Diffusion coefficient of a lattice gas whose particles have two internal states

Each site of an infinite chain is empty (0) or holds one particle, in state X or Y. Strings of adjacent sites change at these rates, which add where two rules make the same change:
X0 ⇌ 0X: 4 both ways
X0 ⇌ Y0: 1/4 forward, 1/2 back
0X ⇌ 0Y: 1/4 forward, 1/2 back
In equilibrium the sites are independent, and 0, X, Y have probabilities 1/4, 1/2, 1/4. Particles are conserved, so there is no gap: if nothing else is conserved, hydrodynamics predicts that a wave of small wave number k relaxes at the rate Dk². Bound the Green–Kubo coefficient D.

Bounds are rounded outwards (lower ones down, upper ones up). Percentages come from the printed bounds, and the one after “at least” is rounded down.

The density is 3/4, and the particle number's variance per site is χ = 3/16. By the Varadhan–Spohn formula, Dχ is the infimum of ΣPc(d + δG)². The sum is over the forward moves, of probability P, rate c and particle displacement d, and δG is the change in any weighted count G of local patterns. G = 0 gives Dχ ≤ (1/8)(4) = 1/2, so D ≤ 8/3.

Upper bounds. Let N count a pattern, with * for any site. Scaling one count optimally removes b²/A, where b = ΣPc·d·δG and A = ΣPc·δG². For G = N(XY) − N(YX), the flux Pc splits by (d, δG), apart from (0, 0), as (0, −1): 3/128, (0, 1): 3/128, (1, 0): 9/32, (1, 1): 3/16, (1, 2): 1/32. The distinct gains from a pattern of up to 3 sites that contains no 0, alone or less its mirror image:
G | b | A | D ≤
N(XY) | 1/8 | 19/128 | 2.106
N(XXY) | 1/16 | 19/256 | 2.386
N(XYY) | 1/32 | 19/512 | 2.527
N(XY) − N(YX) | 1/4 | 23/64 | 1.740
N(XXY) − N(YXX) | 1/8 | 21/128 | 2.159
N(XYY) − N(YYX) | 1/16 | 5/64 | 2.400
Together, N(XY) − N(YX), N(X*Y) − N(Y*X) and N(XYY) − N(YYX) have A = [[368,−192,92], [−192,408,3], [92,3,80]]/1024 and b = (1/4, 0, 1/16). The weights −A⁻¹b = (−1.08, −0.509, 0.456) remove b·A⁻¹b, and give D ≤ 1.385.

Lower bounds. Take other reversible rates a, of either sign, on the same moves, such that forward minus backward rates in a window equal h(window less its last site) − h(window less its first). Then ΣPa·δG = 0 for every G, and Cauchy–Schwarz gives Dχ ≥ (ΣPad)²/Σ(Pa²/c).
With each rule padded to 2 sites, take a = 3 for X0→0X (c = 4), −1 for X0→Y0 (c = 1/4), 1 for 0X→0Y (c = 1/4). Here c counts only the rules as padded. Then h = 2[X] + 2[Y], where brackets test a pattern. So Dχ ≥ (3/8)²/(41/32), and D ≥ 24/41.
With each rule padded to 4 sites, take a = 30 for 0X00→00X0 (c = 4), 21 for 0X0X→00XX (c = 4), 21 for 0X0Y→00XY (c = 4), 21 for XX00→X0X0 (c = 4), 12 for XX0X→X0XX (c = 4), 12 for XX0Y→X0XY (c = 4), 21 for YX00→Y0X0 (c = 4), 12 for YX0X→Y0XX (c = 4), 12 for YX0Y→Y0XY (c = 4), −2 for 0X00→0Y00 (c = 1/4), 1 for 0X0X→0Y0X (c = 1/4), 1 for 0X0Y→0Y0Y (c = 1/4), −7 for XX00→XY00 (c = 1/4), −4 for XX0X→XY0X (c = 1/4), −4 for XX0Y→XY0Y (c = 1/4), −7 for YX00→YY00 (c = 1/4), −4 for YX0X→YY0X (c = 1/4), −4 for YX0Y→YY0Y (c = 1/4), 2 for 00X0→00Y0 (c = 1/4), 7 for 00XX→00YX (c = 1/4), 7 for 00XY→00YY (c = 1/4), −1 for X0X0→X0Y0 (c = 1/4), 4 for X0XX→X0YX (c = 1/4), 4 for X0XY→X0YY (c = 1/4), −1 for Y0X0→Y0Y0 (c = 1/4), 4 for Y0XX→Y0YX (c = 1/4), 4 for Y0XY→Y0YY (c = 1/4). Here c counts only the rules as padded. Then h = 28[*X*] − 14[*XX] − 14[*XY] + 4[*Y*] + 10[*YX] + 10[*YY] + 6[X*X] + 6[X*Y] − 14[XX*] + 8[XXX] + 8[XXY] + 10[XY*] − 16[XYX] − 16[XYY] + 6[Y*X] + 6[Y*Y] − 14[YX*] + 8[YXX] + 8[YXY] + 10[YY*] − 16[YYX] − 16[YYY]. So Dχ ≥ (33/16)²/(7189/256), and D ≥ 0.8079.

Optimizing over all patterns, or all such rates, within a window:
sites | independent choices of a | D ≥ | D ≤ | seconds
2 | 1 | 0.5853 | 1.740 | <0.01
3 | 1 | 0.5853 | 1.384 | <0.01
4 | 4 | 0.8083 | 1.224 | 0.08
5 | 8 | 0.8115 | 1.151 | 0.2
6 | 29 | 0.9210 | – | 0.4

So 0.9210 ≤ D ≤ 1.151, a width of 20% of the upper bound. The uncorrelated estimate G = 0 is too high by at least 131%. With the same rates at other densities (a on 5 sites, G on 4):
density | bound from G = 0 | D ≥ | D ≤
1/4 | 2.667 | 1.692 | 2.080
1/2 | 2.667 | 1.149 | 1.609
9/10 | 2.667 | 0.6659 | 1.025
27/28 | 2.667 | 0.6128 | 0.9446